A few dressed operators in place of all of T1 and T2: 7 electrons in 6 orbitals of the radical C[B]OC(=O)F

The radical C₂H₃BFO₂ (SMILES C[B]OC(=O)F, with its heavy atoms numbered from the left). Bond lengths in Å: O3–C4 1.29. We keep 7 electrons in 6 atom-centred combinations of ROHF/6-31G orbitals of the doublet, and freeze the other 38. They are 1 = sp(O3→C4), 2 = sp(C4→O3), 3 = p(O3), 4 = p′(O3), 5 = sp(B), 6 = p(B).

H = Σ h_pq E_pq + ½ Σ (pq|rs)(E_pq E_rs − δ_qr E_ps), where E_pq = a_p†a_q + b_p†b_q, and a and b annihilate up and down electrons. Our bounds are for this finite model, defined by these rounded integrals, with h_pq = h_qp, (pq|rs) = (qp|rs) = (rs|pq) and all others zero. Repulsion integrals under 3 were replaced by their mean field. All energies are in millihartree.
h11 = −4875, h22 = −3079, h33 = −4192, h44 = −4303, h55 = −2096, h66 = −2121, h12 = −629, h13 = 92, h14 = −6, h15 = −49, h16 = 3, h23 = 32, h24 = −3, h25 = 40, h26 = −2, h34 = 6, h35 = −156, h36 = 9, h45 = −6, h46 = −76
(11|11) = 1113, (11|22) = 589, (11|33) = 771, (11|44) = 818, (11|55) = 282, (11|66) = 305, (22|22) = 807, (22|33) = 462, (22|44) = 460, (22|55) = 211, (22|66) = 219, (33|33) = 738, (33|44) = 690, (33|55) = 292, (33|66) = 316, (44|44) = 807, (44|55) = 300, (44|66) = 333, (55|55) = 518, (55|66) = 438, (66|66) = 500
(12|12) = 17, (13|13) = 84, (14|14) = 95, (16|16) = 3, (23|23) = 17, (24|24) = 10, (34|34) = 41, (35|35) = 4, (46|46) = 5, (56|56) = 47
(11|13) = −17, (11|14) = −4, (11|15) = 19, (11|23) = 4, (11|25) = −12, (11|35) = 4, (11|46) = −28, (22|12) = 28, (22|13) = −8, (22|15) = 7, (22|23) = 14, (22|25) = −11, (22|35) = −7, (22|46) = −6, (33|12) = −5, (33|13) = −33, (33|15) = 15, (33|23) = −7, (33|25) = −9, (33|34) = −3, (33|35) = 17, (33|46) = −13, (44|12) = −7, (44|13) = −12, (44|15) = 13, (44|24) = 3, (44|25) = −10, (44|34) = −3, (44|35) = 15, (44|46) = −17, (55|13) = 12, (55|15) = −7, (55|23) = 3, (55|35) = 8, (66|13) = 8, (66|35) = 11
(13|15) = −5, (13|23) = 12, (14|16) = −11, (14|24) = 10, (14|34) = −13, (14|45) = −4, (14|56) = 4, (16|56) = −5, (23|25) = −3, (24|34) = −3, (45|56) = −3

Can we bound the energy E of the lowest doublet to within 0.15 with a few well-chosen sums of cubic operators? The variational 2-RDM (two-electron reduced density matrix) lower bound, or bootstrap, is a semidefinite program. Its unknowns are the one- and two-body moments (expectation values), and it minimizes ⟨H⟩ under conditions that the true state meets. The moments that it finds, the minimizer, need not be those of any state. They can be taken real, and averaged over spin rotations. For an open shell, averaging over rotations makes the program smaller but the bound weaker. We start with the sum rules ⟨N⟩ = 7, ⟨E_pq N⟩ = 7⟨E_pq⟩ and ⟨S²⟩ = ¾, and with ⟨O†O⟩ ≥ 0 for every O that removes two electrons (the P condition), adds two (Q) or moves one (G). The three-index conditions T1 and T2 are large, so we impose them only on a few chosen operators, such as eigenvectors of their matrices at the current minimizer. Each can give a separate inequality, or a row of a small matrix, which covers their combinations too. At each step we try further conditions, shortlist them by their results, and from that list keep the cheapest that meets the target, or else the cheapest that gains at least nine tenths as much as the best.

For orbital 1, say, α1 = a1†a1, β1 = b1†b1, α1′ = 1 − α1, n1 = E11, m1 = 2 − n1, q1 = n1 − 1, and S1 is its spin. A configuration lists the number of electrons in each orbital. The upper bound comes from a trial state, here the lowest doublet eigenvector, at −17045.566. Its main configurations, with their weights rounded down, are 112210 41.2%, 202210 28.1%, 022210 8.6%, 112111 8.5%, 202111 7.6%, 111220 1.7%. Numbers are computed in floating point unless they are called proved. Proved bounds are rounded outwards. Unproved energies and gains can be off by 1 in their last digit, as we round them so that they add up. Working uses the printed numbers, an expectation value given without working uses the unrounded moments, and a 0 may be a small number rounded.

Step 1. P, Q and G give −17048.364, which leaves a gap of 2.798. We show a few of the moments, rounded, in units of 10⁻⁵. We mostly pick ones that differ a lot from the trial state's, or that a test below depends on.
moment | meaning | trial state | minimizer
q1n6 | excess electrons in sp(O3→C4) times electrons in p(B) | 6716 | 7105
S1·S5 | spin correlation of sp(O3→C4) and sp(B) | −6 | 564
S2·S5 | spin correlation of sp(C4→O3) and sp(B) | 15 | −401
S4·S5 | spin correlation of p′(O3) and sp(B) | −988 | −1791
E53 | an electron from p(O3) to sp(B) | 18792 | 19356
E64 | an electron from p′(O3) to p(B) | 56753 | 57087
E64q2 | an electron from p′(O3) to p(B), times excess electrons in sp(C4→O3) | −17621 | −17986
Against the trial state, the minimizer changes the terms of H that move no electrons by −0.33. Among the others, it saves most on moving an electron from p′(O3) to p(B) (−1.17), then an electron from p(O3) to sp(B) (−1.12), then a pair from p(O3) to sp(O3→C4) (−0.67).

Erdahl's T1 condition is ⟨O†O + OO†⟩ ≥ 0 for any sum O of products of three annihilators. The three-body terms cancel. T2 is like T1, but for products of a creator followed by two annihilators.
We count one eigenvector for each spin multiplet, and mark the quartets with a star. T1's lowest eigenvalues are −249, −153, −144, −129, −123, −89, −76. T2's lowest eigenvalues are −325, −302, −280, −216, −204, −194, −188. The lowest eigenvector of T2 begins 0.47 b6†b6b4 + 0.38 b5†b5b4 + 0.36 a5†a5b4 + 0.29 a6†a6b4 + 0.18 a6†b6a4. These terms carry 61% of its weight, and on their own give ⟨O†O + OO†⟩ = 24829, so the small terms are what makes it negative.

To find the numbered tests, we scan thousands of simple three-index inequalities at the minimizer, and pick a few that it breaks, favouring short ones with a large estimated gain.

(1) This tests the amplitude for moving an electron from sp(C4→O3) to sp(B) with the T2 operators u = b6†a1a2, v = b4†a1a2 and w = b6†a1a5, writing (u,v) for ⟨u†v + vu†⟩.
(u,u) = ⟨α1α2β6′ + α1′α2′β6⟩ = ⟨β6 + α1α2 − α1β6 − α2β6⟩ = 9663 + 207 − 6803 − 3034 = 33
(v,v) = ⟨α1α2β4′ + α1′α2′β4⟩ = ⟨1 − α1 − α2 − β4′ + α1α2 + α1β4′ + α2β4′⟩ = 100000 − 63646 − 36557 − 9576 + 207 + 6746 + 2964 = 138
(w,w) = ⟨α1α5β6′ + α1′α5′β6⟩ = ⟨β6 + α1α5 − α1β6 − α5β6⟩ = 9663 + 33163 − 6803 − 4183 = 31840
(u,v) = ⟨b6†b4 − b6†b4α1 − b6†b4α2⟩ = 28544 − 19016 − 9497 = 31
(u,w) = ⟨a5†a2α1 − a5†a2β6⟩ = 1777 − 203 = 1574
(v,w) = ⟨−a2†b6†b4a5⟩ = −792
For O = 16u − 6v − w, (O,O) = 256(33) + 36(138) + 31840 − 192(31) − 32(1574) + 12(−792) = −20568, which is impossible. The trial state gives 20141. Mixing in 20568/40709 ≈ 51% of the trial state would repair it, so alone it can close at most that much of the gap.

T2′ extends T2 by letting each of its two squares add its own single annihilators, on any of the same orbitals, to O. Three sets in braces give the orbitals for each of O's three factors. Eigenvectors halfway to the trial state are taken at the mean of its moments and the minimizer's.
A condition's cost is its number of Lagrange multipliers: one for an equation or inequality, and r(r + 1)/2 for each spin block with r rows, which makes 2034 for P, Q and G. Its gain is the rise in the bound when we add it and solve again.
To search for good orbitals for a type of condition, we estimate the gains of many choices, solve with up to three of the most promising, and list the best. Other candidates may just take the orbitals of a numbered test. In all we solve with 12 conditions, and list 11.
condition | cost | gain
lowest T2 eigenvector | 1 | 0.802
(1) alone | 1 | 0.133
5 lowest T1 eigenvectors as separate inequalities | 5 | 0.599
5 lowest T2 eigenvectors as separate inequalities | 5 | 0.929
5 lowest T1 eigenvectors as one matrix | 15 | 0.644
5 lowest T1 eigenvectors halfway to the trial state as one matrix | 15 | 0.692
5 lowest T2 eigenvectors as one matrix | 15 | 0.975
5 lowest T2 eigenvectors halfway to the trial state as one matrix | 15 | 1.243
10 lowest T1 eigenvectors as one matrix | 46 | 0.928
T1 on {5}{1,5,6}{2,4,5} | 88 | 0.465
T2′ on the commutators [H, a_p] | 171 | 0.000
We keep the 5 lowest T2 eigenvectors halfway to the trial state as one matrix, and the gap falls to 1.555.

Step 2. The unit is now 10⁻⁴.
moment | meaning | trial state | minimizer
m4n6 | holes in p′(O3) times electrons in p(B) | 1900 | 1936
S2·S5 | spin correlation of sp(C4→O3) and sp(B) | 2 | −48
S5·S6 | spin correlation of sp(B) and p(B) | 92 | 167
E53 | an electron from p(O3) to sp(B) | 1879 | 1909
E13² | a pair from p(O3) to sp(O3→C4) | −81 | −137

T1's lowest eigenvalues are −15, −9.9, −7.8, −6.7, −5.7, −4.9, −3.7. T2's lowest eigenvalues are −16, −14, −11, −9.8, −9.4, −9.1, −9.0. The lowest eigenvector of T2 begins 0.59 a4†a5b4 − 0.32 a6†b6a5 − 0.31 a4†b5a4 + 0.28 b4†b5b4 + 0.28 b5†b6b4. These terms carry 70% of its weight, and on their own give ⟨O†O + OO†⟩ = 343.

(2) This tests the spins and occupations of p′(O3), sp(B) and p(B) with the T1 operators u = a4b5a6, v = a4a5b6 and w = b4a5a6.
(u,u) = ⟨α4β5α6 + α4′β5′α6′⟩ = ⟨α4′ − α4′β5 − α4′α6 + β5α6⟩ = 934 − 415 − 930 + 419 = 8
(v,v) = ⟨α4α5β6 + α4′α5′β6′⟩ = ⟨α4′ − α4′α5 − α4′β6 + α5β6⟩ = 934 − 526 − 38 + 419 = 789
(w,w) = ⟨β4α5α6 + β4′α5′α6′⟩ = ⟨β4′ − β4′α5 − β4′α6 + α5α6⟩ = 934 − 415 − 38 + 530 = 1011
(u,v) = ⟨−a5†b6†b5a6⟩ = 111
(u,w) = ⟨−a4†b5†b4a5⟩ = −111
(v,w) = ⟨−a4†b6†b4a6⟩ = −892
For O = 5u − 3v − 2w, (O,O) = 25(8) + 9(789) + 4(1011) − 30(111) − 20(−111) + 12(−892) = −469, which is impossible. The trial state gives 308.

We solve with 11 conditions, and list 10.
condition | cost | gain
lowest T2 eigenvector | 1 | 0.060
5 lowest T1 eigenvectors as separate inequalities | 5 | 0.202
5 lowest T2 eigenvectors as separate inequalities | 5 | 0.152
(2) with any coefficients | 6 | 0.085
10 lowest T1 eigenvectors as separate inequalities | 10 | 0.204
5 lowest T1 eigenvectors as one matrix | 15 | 0.245
5 lowest T1 eigenvectors halfway to the trial state as one matrix | 15 | 0.347
5 lowest T2 eigenvectors as one matrix | 15 | 0.215
T1 on {4}{5,6}{4,5,6} | 22 | 0.121
5 lowest T2 eigenvectors in one matrix with those kept | 55 | 0.262
We keep the 5 lowest T1 eigenvectors halfway to the trial state as one matrix, and the gap falls to 1.208.

Step 3.
moment | meaning | trial state | minimizer
S1·S5 | spin correlation of sp(O3→C4) and sp(B) | −1 | 18
S4·S5 | spin correlation of p′(O3) and sp(B) | −99 | −173
S5·S6 | spin correlation of sp(B) and p(B) | 92 | 152
E13² | a pair from p(O3) to sp(O3→C4) | −81 | −132
E53q2 | an electron from p(O3) to sp(B), times excess electrons in sp(C4→O3) | −540 | −523

T1's lowest eigenvalues are −17, −10, −7.2, −6.0, −4.1, −3.7*, −2.5. T2's lowest eigenvalues are −17, −16, −13, −11, −11, −10, −9.3. The lowest eigenvector of T1 begins 0.71 a5b2b1 − 0.36 b5b2a1 − 0.35 b5a2b1 − 0.24 a3b2b1 + 0.22 b5a5b2. These terms carry 86% of its weight, and on their own give ⟨O†O + OO†⟩ = −4.

(3) This tests the amplitude for moving an electron from p(O3) to sp(B) with the T1 operators u = a1a2b5, v = a1a2b3 and w = a1a5b5.
(u,u) = ⟨α1α2β5 + α1′α2′β5′⟩ = ⟨1 − α1 − α2 − β5 + α1α2 + α1β5 + α2β5⟩ = −3, which is already impossible
(v,v) = ⟨α1α2β3 + α1′α2′β3′⟩ = ⟨β3′ + α1α2 − α1β3′ − α2β3′⟩ = 11
(w,w) = ⟨α1α5β5 + α1′α5′β5′⟩ = ⟨1 − α1 − α5 − β5 + α1α5 + α1β5 + α5β5⟩ = 247
(u,v) = ⟨−b5†b3 + b5†b3α1 + b5†b3α2⟩ = 6
(u,w) = ⟨−a5†a2 + a5†a2α1 + a5†a2β5⟩ = 3
(v,w) = ⟨a5†b5†b3a2⟩ = 35
For O = 14u − 7v + w, (O,O) = 196(−3) + 49(11) + 247 − 196(6) + 28(3) − 14(35) = −1384, which is impossible. The trial state gives 688. So alone it can close at most 1384/2072 ≈ 67% of the gap.

We solve with 12 conditions, and list 10.
condition | cost | gain
lowest T1 eigenvector | 1 | 0.062
(3) alone | 1 | 0.027
5 lowest T1 eigenvectors as separate inequalities | 5 | 0.078
5 lowest T2 eigenvectors as separate inequalities | 5 | 0.091
10 lowest T2 eigenvectors as separate inequalities | 10 | 0.142
5 lowest T1 eigenvectors as one matrix | 15 | 0.088
5 lowest T2 eigenvectors as one matrix | 15 | 0.097
T1 on {2}{1,5}{2,3,5} | 51 | 0.058
5 lowest T1 eigenvectors in one matrix with those kept | 55 | 0.133
5 lowest T2 eigenvectors in one matrix with those kept | 55 | 0.134
We keep the 10 lowest T2 eigenvectors as separate inequalities, and the gap falls to 1.066.

Step 4. The unit is now 10⁻⁵.
moment | meaning | trial state | minimizer
S1·S2 | spin correlation of sp(O3→C4) and sp(C4→O3) | −38887 | −38969
S4·S5 | spin correlation of p′(O3) and sp(B) | −988 | −1461
S5·S6 | spin correlation of sp(B) and p(B) | 923 | 1306
E13² | a pair from p(O3) to sp(O3→C4) | −811 | −1237
E53q2 | an electron from p(O3) to sp(B), times excess electrons in sp(C4→O3) | −5403 | −5297
Against the trial state, the minimizer changes the terms of H that move no electrons by −0.34. Among the others, it saves most on moving a pair from p(O3) to sp(O3→C4) (−0.36), then an electron from p(O3) to sp(B) (−0.26), then a pair from p(O3) to sp(C4→O3) (−0.13).

T1's lowest eigenvalues are −140, −103, −82, −68, −46, −43, −32. T2's lowest eigenvalues are −173, −158, −129, −114, −102, −99, −93. The lowest eigenvector of T2 begins 0.39 a2†a5b2 − 0.30 a2†a5b1 − 0.29 a1†a5b2 − 0.27 a2†b5a5 − 0.22 a2†b5a2. These terms carry 45% of its weight, and on their own give ⟨O†O + OO†⟩ = 3233.

(4) This tests the amplitude for moving an electron from p(O3) to sp(B) with the T1 operators u = a1a2b5 and v = a1a2b3.
(u,u) = ⟨α1α2β5 + α1′α2′β5′⟩ = ⟨1 − α1 − α2 − β5 + α1α2 + α1β5 + α2β5⟩ = 100000 − 63609 − 36543 − 51740 + 159 + 32902 + 18837 = 6
(v,v) = ⟨α1α2β3 + α1′α2′β3′⟩ = ⟨β3′ + α1α2 − α1β3′ − α2β3′⟩ = 1975 + 159 − 1328 − 690 = 116
(u,v) = ⟨−b5†b3 + b5†b3α1 + b5†b3α2⟩ = −9455 + 6173 + 3333 = 51
For O = 3u − v, (O,O) = 9(6) + 116 − 6(51) = −136, which is impossible. The trial state gives 300. So alone it can close at most 136/436 ≈ 31% of the gap.

condition | cost | gain
(4) alone | 1 | 0.004
5 lowest T1 eigenvectors as separate inequalities | 5 | 0.042
5 lowest T2 eigenvectors as separate inequalities | 5 | 0.036
10 lowest T1 eigenvectors as separate inequalities | 10 | 0.044
10 lowest T2 eigenvectors as separate inequalities | 10 | 0.070
5 lowest T1 eigenvectors as one matrix | 15 | 0.046
5 lowest T2 eigenvectors as one matrix | 15 | 0.047
5 lowest T1 eigenvectors in one matrix with those kept | 55 | 0.088
5 lowest T2 eigenvectors in one matrix with those kept | 210 | 0.176
We keep the 5 lowest T2 eigenvectors in one matrix with those kept, and the gap falls to 0.890.

Step 5. The unit is now 10⁻⁴.
moment | meaning | trial state | minimizer
S1·S4 | spin correlation of sp(O3→C4) and p′(O3) | 38 | 50
S1·S5 | spin correlation of sp(O3→C4) and sp(B) | −1 | −14
S2·S5 | spin correlation of sp(C4→O3) and sp(B) | 2 | 15
E53 | an electron from p(O3) to sp(B) | 1879 | 1890
E13² | a pair from p(O3) to sp(O3→C4) | −81 | −116

T1's lowest eigenvalues are −3.7, −3.1, −2.8, −2.5, −1.8, −1.5, −1.3. T2's lowest eigenvalues are −6.7, −6.3, −5.4, −5.1, −4.7, −4.4*, −4.3. The lowest eigenvector of T2 begins 0.35 a1†a6b1 + 0.30 a1†a6b2 − 0.29 a1†a4b2 + 0.26 b4†b2b1 − 0.25 b1†b4b2. These terms carry 43% of its weight, and on their own give ⟨O†O + OO†⟩ = 272.

We solve with 11 conditions, and list 9.
condition | cost | gain
lowest T1 eigenvector | 1 | 0.039
5 lowest T1 eigenvectors as separate inequalities | 5 | 0.057
5 lowest T2 eigenvectors as separate inequalities | 5 | 0.085
5 lowest T1 eigenvectors as one matrix | 15 | 0.064
5 lowest T2 eigenvectors as one matrix | 15 | 0.101
10 lowest T2 eigenvectors as one matrix | 39 | 0.125
5 lowest T1 eigenvectors in one matrix with those kept | 55 | 0.094
T1 on {6}{1,2,4}{1,2,6} | 72 | 0.003
5 lowest T2 eigenvectors in one matrix with those kept | 325 | 0.158
We keep the 5 lowest T2 eigenvectors in one matrix with those kept, and the gap falls to 0.732.

Step 6.
moment | meaning | trial state | minimizer
S1·S5 | spin correlation of sp(O3→C4) and sp(B) | −1 | −6
S2·S4 | spin correlation of sp(C4→O3) and p′(O3) | −40 | −45
S2·S5 | spin correlation of sp(C4→O3) and sp(B) | 2 | 7
E64 | an electron from p′(O3) to p(B) | 5675 | 5680
E13² | a pair from p(O3) to sp(O3→C4) | −81 | −105

T1's lowest eigenvalues are −2.7, −2.4, −1.7, −1.2, −1.1, −0.7, −0.6. T2's lowest eigenvalues are −3.4, −3.1, −3.0, −3.0, −2.8, −2.6, −2.5. The lowest eigenvector of T2 begins 0.38 b5†b5b4 + 0.37 a5†a5b4 + 0.25 b6†b6b4 + 0.22 b5†b6b3 + 0.19 a4†b5a5. These terms carry 43% of its weight, and on their own give ⟨O†O + OO†⟩ = 1807.

We solve with 10 conditions, and list 9.
condition | cost | gain
lowest T2 eigenvector | 1 | 0.037
5 lowest T1 eigenvectors as separate inequalities | 5 | 0.033
5 lowest T2 eigenvectors as separate inequalities | 5 | 0.059
10 lowest T1 eigenvectors as separate inequalities | 10 | 0.033
5 lowest T1 eigenvectors as one matrix | 15 | 0.041
5 lowest T2 eigenvectors as one matrix | 15 | 0.090
5 lowest T1 eigenvectors in one matrix with those kept | 55 | 0.063
T1 on {4}{3,4,5}{3,5,6} | 72 | 0.004
5 lowest T2 eigenvectors in one matrix with those kept | 465 | 0.150
We keep the 5 lowest T2 eigenvectors in one matrix with those kept, and the gap falls to 0.582.

We stop here, at our limit of six steps.

These six additions cost 1040, and fall short of the target. Leaving out each addition in turn would lose 0.000, 0.241, 0.000, 0.000, 0.000 and 0.150. For comparison, P, Q and G would leave 1.135 with all of T1 at a cost of 2695, or 0.043 with all of T2′ at a cost of 30201.

For the member of the multiplet with Sz = S, which S₊ annihilates, instead of the average over rotations, P, Q and G alone would cost 5772 and leave an energy gap of 1.191.

For the conditions that we kept, the Lagrange multipliers write H as a constant plus terms with nonnegative expectation values (a sum-of-squares certificate, too long to print). Rounding them and the trial state, checking in exact arithmetic and rounding the result outwards proves −17046.149 ≤ E ≤ −17045.566.
Evaluating the certificate in the trial state shows where the remaining gap is, rounded so as to add up: 0.007 in P, 0.063 in Q, 0.096 in G, 0.110 in step 2's addition, 0.029 in step 5's addition and 0.277 in step 6's addition. The other conditions have under 0.001 each.